Cutting a sawtooth ring of 4 triangles into fragments: lower bounds in the attractive Hubbard model

The eight sites have one orbital each, and the 12 bonds are 1–2–3–4, 1–4, 1–5, 1–6, 2–5, 2–7, 3–7, 3–8, 4–6 and 4–8. The Hamiltonian is H = −t Σ hᵢⱼ + U Σ nᵢ↑nᵢ↓, where hᵢⱼ = Σσ (c†ᵢσ cⱼσ + h.c.) hops along a bond. Here t = 1 and U = −4, so energies are in units of t.

We bound E₀, the lowest energy of this finite lattice model with four electrons, using interacting pieces of at most five sites.

Bounds are rounded outwards (lower ones down, upper ones up). Gaps and percentages come from the printed numbers.

From above, the best determinant found gives −12.336 and a Lanczos vector of spin 0 over 784 determinants gives E₀ ≤ −13.166, with a hopping energy of −8.09. For a lower bound, put xᵢ = nᵢ − 1 and qᵢ = xᵢ²/2. Since Σxᵢ = −4, the on-site terms equal −4Σqᵢ + 8, and any multiple μ(Σxᵢ + 4) can be subtracted. If H is cut into pieces, E₀ is at least the sum of their lowest eigenvalues, each taken over all electron numbers N and spins S (Anderson's bound).

Start with the triangles and squares. Each term is shared equally among those of the five pieces that contain it. Here μ = −1.8, which leaves a constant of 15.2. Like pieces share a row.

piece | how many | N, S | energy ≥
−0.5(h₁₂ + h₁₄ + h₂₃ + h₃₄) − (4/3)(q₁ + q₂ + q₃ + q₄) + 0.6(x₁ + x₂ + x₃ + x₄) | 1 | 0, 0 | −5.067
−0.5h₁₂ − (h₁₅ + h₂₅) − (4/3)(q₁ + q₂) − 4q₅ + 0.6(x₁ + x₂) + 1.8x₅ | 4 | 2, 0 | −6.645

So E₀ ≥ 15.2 − 5.067 − 4×6.645 = −16.447. The pieces' ground states disagree: ⟨h₁₂⟩ is 0.00 in {1, 2, 3, 4} but 1.58 in {1, 2, 5} (the symmetry-averaged trial state has 0.68), and ⟨q₁⟩ is 0.339 in {1, 2, 5} but 0.500 in {1, 2, 3, 4} (the trial state has 0.384). Moving a little of a term to the piece where it contributes the higher energy raises the sum.

The next table tunes the shares, then adds a free-electron piece that spans the whole graph (its minimum is −Σ|one-electron levels|), and then lets overlapping pieces trade terms Sᵢ·Sⱼ, xᵢxⱼ and longer hops that cancel in the sum. Each entry has its own tuned μ. A piece that lies inside a larger one is dropped.

pieces | how many | sites in each | equal | tuned | free piece | trades | gap/hopping energy | seconds
bonds | 12 | 2 | −18.25 | −17.27 | −15.85 | −15.85 | 33% | 0.1
stars (a site and its neighbours) | 4 | 5 | −14.91 | −14.35 | −14.19 | −13.83 | 8.2% | 0.5
connected triples | 20 | 3 | −17.77 | −16.10 | −15.15 | −14.35 | 15% | 0.6
triangles and squares | 5 | 3–4 | −16.43 | −15.31 | −14.89 | −14.76 | 20% | 0.4
connected sets of four | 29 | 4 | −16.67 | −15.07 | −14.69 | −13.96 | 9.8% | 1.6
fused triangles and squares (joined in pairs where they share a bond) | 4 | 5 | −15.79 | −14.17 | −14.17 | −13.84 | 8.3% | 0.6

For the stars, the three steps remove 32%, 9% and 21% of the equal shares' gap. The connected triples end above the triangles and squares, although the latter have up to four sites.

Here is a whole certificate on the stars, with the shares from the column “trades” rounded. Here μ = −0.7, which leaves a constant of 10.8. Copies are images under the symmetries of H. A piece's slack is its mean in the symmetry-averaged trial state less its bound.

piece | copies | N, S | energy ≥ | slack
−0.3(h₁₂ + h₂₃) − 0.15(h₁₅ + h₃₇) + 0.15(h₁₇ + h₃₅) − 0.7(h₂₅ + h₂₇) + 0.1h₅₇ − 0.05(q₁ + q₃) − 3.9q₂ − 2(q₅ + q₇) + 0.05(x₁ + x₃) + 0.6x₂ + 0.35(x₅ + x₇) − 0.05(x₁x₅ + x₃x₇) + 0.05(x₂x₅ + x₂x₇) | 4 | 2, 0 | −5.577 | 0.102
−0.4(h₁₂ + h₁₄ + h₂₃ + h₃₄) − 0.15(h₁₅ + h₁₆ + h₁₇ + h₁₈ + h₂₅ + h₂₆ + h₂₇ + h₂₈ + h₃₅ + h₃₆ + h₃₇ + h₃₈ + h₄₅ + h₄₆ + h₄₇ + h₄₈) − 0.1(h₅₆ + h₅₇ + h₆₈ + h₇₈) | 1 | free | −2.342 | 0.274

So E₀ ≥ 10.8 − 4×5.577 − 2.342 = −13.850. The slacks of all copies add up to 0.682, which is this certificate's gap up to rounding, and 60% of that lies in the piece on {1, 2, 3, 5, 7} and its images. The best entry in the table of all the cuts gives −13.83 ≤ E₀ ≤ −13.166.